Delsarte–Yudin and Cohn–Woo three-point bounds for 67 particles on the sphere S⁵ with the Gaussian core exp(−4r²)

N = 67 classical particles lie on the unit sphere in ℝ⁶, and r is the chord between two. The energy E sums exp(−4r²) over all 2211 pairs, and E₀ is its minimum.

Bounds are rounded outwards (lower ones down, upper ones up). The percentages that pairs and triples leave or close come from the printed bounds, and shares of the slack are rounded so that they add up.

With t = x·y = 1 − r²/2, a pair has f(t) = exp(8t − 8). The zonal polynomials of S⁵ are P₁ = t, P₂ = (6t² − 1)/5, P₃ = (8t³ − 3t)/5, P₄ = (80t⁴ − 48t² + 3)/35, P₅ = (24t⁵ − 20t³ + 3t)/7, P₆ = (112t⁶ − 120t⁴ + 30t² − 1)/21, … By the addition theorem, each structure factor S_k = 1 + (2/67) Σ_pairs P_k(t) is a sum of squares. For h = Σ c_k P_k,
E = 2244.5 c₀ − 33.5 h(1) + Σ_pairs (f − h) + 33.5 Σ_(k≥1) c_k S_k,
so E₀ ≥ 2244.5 c₀ − 33.5 h(1) if h ≤ f and c₁, c₂, … ≥ 0.

Where should h touch f? The uniform moments are ⟨t^j⟩ = 0, 1/6, 0, 1/16, 0, 1/32, … If S₁ to S_m vanished, a particle's 66 partners would have Σ t^j = 67⟨t^j⟩ − 1 = −1, 61/6, −1, 51/16, −1, 35/32, … up to j = m. Rule m, the Gauss or Radau quadrature for these sums, puts w partners at each root t of a polynomial. As f's derivatives are nonnegative, its Hermite interpolant there is an h ≤ f. Each has c_k ≥ 0, and proves E₀ ≥ 33.5 Σ w f. The last column is the rule's own 1 + Σ w P_(m+1)(t), which no real configuration can make negative. All entries are calculated from the unrounded t and w.
m | polynomial | t (w) | f(t) | lower bound | S_(m+1)
1 | 66t + 1 | −0.015 (66) | 0.0002972 | 0.6 | −12
2 | (t + 1)(78t − 11) | −1 (9.03), 0.141 (56.97) | 1.125×10⁻⁷, 0.001037 | 1.97 | −13
3 | 72t² + 6t − 11 | −0.435 (30.77), 0.351 (35.23) | 1.036×10⁻⁵, 0.005579 | 6.59 | −3.5
4 | (t + 1)(88t² − 10t − 11) | −1 (2.05), −0.301 (35.58), 0.415 (28.37) | 1.125×10⁻⁷, 3.012×10⁻⁵, 0.009272 | 8.84 | −2.7
5 | 64t³ + 24t² − 18t − 3 | −0.686 (9.71), −0.149 (33.22), 0.459 (23.07) | 1.393×10⁻⁶, 0.0001020, 0.01323 | 10.342 | 0.70
At m = 6 the rule needs w = −1.5 at t = −1. Rule 5 has S₇ = 3.5, S₈ = 1.3, S₉ = −0.92, S₁₀ = 0.99, S₁₁ = 1.5. Imposing S_k ≥ 0 up to k = 20 gives 10.492.

For an explicit h of degree 5, round the nodes to −0.7, −0.7, −0.15, −0.15, 0.45, 0.45 (doubled where h is tangent). Calculated unrounded and shown to 6 decimals, f's divided differences are
order 0: 0.000001, 0.000001, 0.000101, 0.000101, 0.012277, 0.012277
order 1: 0.00001, 0.000181, 0.000808, 0.020294, 0.098219
order 2: 0.000312, 0.00114, 0.032476, 0.129875
order 3: 0.001505, 0.027249, 0.162332
order 4: 0.022386, 0.117463
order 5: 0.082676
h = 0.000001 + 0.00001(t + 0.7) + 0.000312(t + 0.7)² + 0.001505(t + 0.7)²(t + 0.15) + 0.022386(t + 0.7)²(t + 0.15)² + 0.082676(t + 0.7)²(t + 0.15)²(t − 0.45)
= 0.000108 − 0.000233t + 0.003584t² + 0.053409t³ + 0.125731t⁴ + 0.082676t⁵
= 0.008564 + 0.035297 P₁ + 0.065852 P₂ + 0.076441 P₃ + 0.055007 P₄ + 0.024114 P₅.
Here f − h = (t + 0.7)²(t + 0.15)²(t − 0.45)² f⁽⁶⁾(ξ)/720 ≥ 0, h(1) = 0.265275 and E₀ ≥ 10.33.

Could real particles follow rule 5? Call its shells A, B, C. The polynomials ℓ_a = Σ ℓ_ak P_k that are 1 on shell a and 0 on the others are 0.16 − 0.5054 P₁ + 1.3563 P₂, 0.4542 − 0.6928 P₁ − 2.553 P₂, 0.3859 + 1.1982 P₁ + 1.1967 P₂. Sums of their products would be uniform averages, so a pair in shell c, at t, would carry 67 Σ ℓ_ak ℓ_bk P_k(t)/n_k − ℓ_a(1)δ_bc − ℓ_b(1)δ_ac triangles with the other sides a and b, where n_k = 1, 6, 20 counts harmonics. The table uses the unrounded t and ℓ, and takes each triangle on one of its sides.
ab on c | Gram determinant | count
AA on A | −1.054 | −0.02
AB on A | −0.102 | 0.757
AC on A | 0.281 | 7.969
BB on A | 0.455 | 18.091
BC on A | 0.391 | 14.372
CC on A | −0.181 | 0.732
BB on B | 0.927 | 14.819
BC on B | 0.765 | 12.116
CC on B | 0.493 | 6.758
CC on C | 0.561 | 12.035
The count is negative for AA on A. The count is positive, although a negative determinant forbids the triangle, for AB on A and CC on A.

For three distinct particles x, y, z let u = x·y, v = x·z, p = y·z − uv and q = (1 − u²)(1 − v²). The zonal polynomials of the azimuths about x become Q₀ = 1, Q₁ = p, Q₂ = (5p² − q)/4, Q₃ = (7p³ − 3pq)/4, Q₄ = (21p⁴ − 14p²q + q²)/8, Q₅ = (33p⁵ − 30p³q + 5pq²)/8, … Averaged over triples, M_k[i, j] = 65⟨u^i v^j Q_k⟩ + ⟨u^(i+j) (1 − u²)^k⟩ is positive semidefinite, by the same addition theorem, and the Gram determinant requires q ≥ p². A semidefinite program adds this up to total degree D, and interval arithmetic verifies its bound.
D | moments | nearest shells t (w) with w > 0.06, uncertified | lower bound | seconds
10 | 66 | −0.74 (5.9), −0.43 (10), −0.1 (27.9), 0.47 (22.2) | no gain | 0.5
12 | 101 | −0.74 (5.9), −0.43 (10), −0.09 (27.9), 0.47 (22.2) | no gain | 2.1
14 | 146 | …, −0.44 (6.2), −0.34 (4.8), −0.09 (26.6), 0.29 (0.3), 0.47 (22) | 10.505 | 4.6
16 | 203 | −0.73 (6.4), −0.41 (8.9), −0.11 (25.6), 0.02 (3.2), 0.47 (21.8) | 10.532 | 8.0
At D = 16 the partners aren't all resolved into sharp shells. Each t is a group's mean, and the rms spread about the means is 0.04.

The best of 1000 numerical descents has, numerically, 50 kinds of site, with t from −0.912 to 0.632. Its verified energy gives 10.532 ≤ E₀ ≤ 10.997. Pairs alone leave 4.6% of the upper bound. Triples close 0% of that at D = 10, 0% at D = 12, 2.6% at D = 14 and 7.9% at D = 16, leaving 4.2%.

At D = 16 the gain over pairs (uncertified) falls to 89% without q ≥ p², 92% without M₀, 31% without M₁, 19% without M₂, 20% without M₃, 62% without M₄ and 53% without M₅. These tests don't cover the other constraints. S₁ to S₉ are 0, 0.00046, 0, 0.0033, 0, 1.0, 2.9, 1.2, 0.041 in the relaxed optimum (where 0 means under 10⁻⁴) and 1.6×10⁻⁵, 0.0013, 0.0022, 0.026, 0.038, 1.4, 2.4, 0.93, 0.42 in the trial. On the trial, the certificate's slack comes from penalized triangles (30%), M₅ (25%), M₄ (14%), M₃ (11%), M₂ (9%) and smaller terms (11%).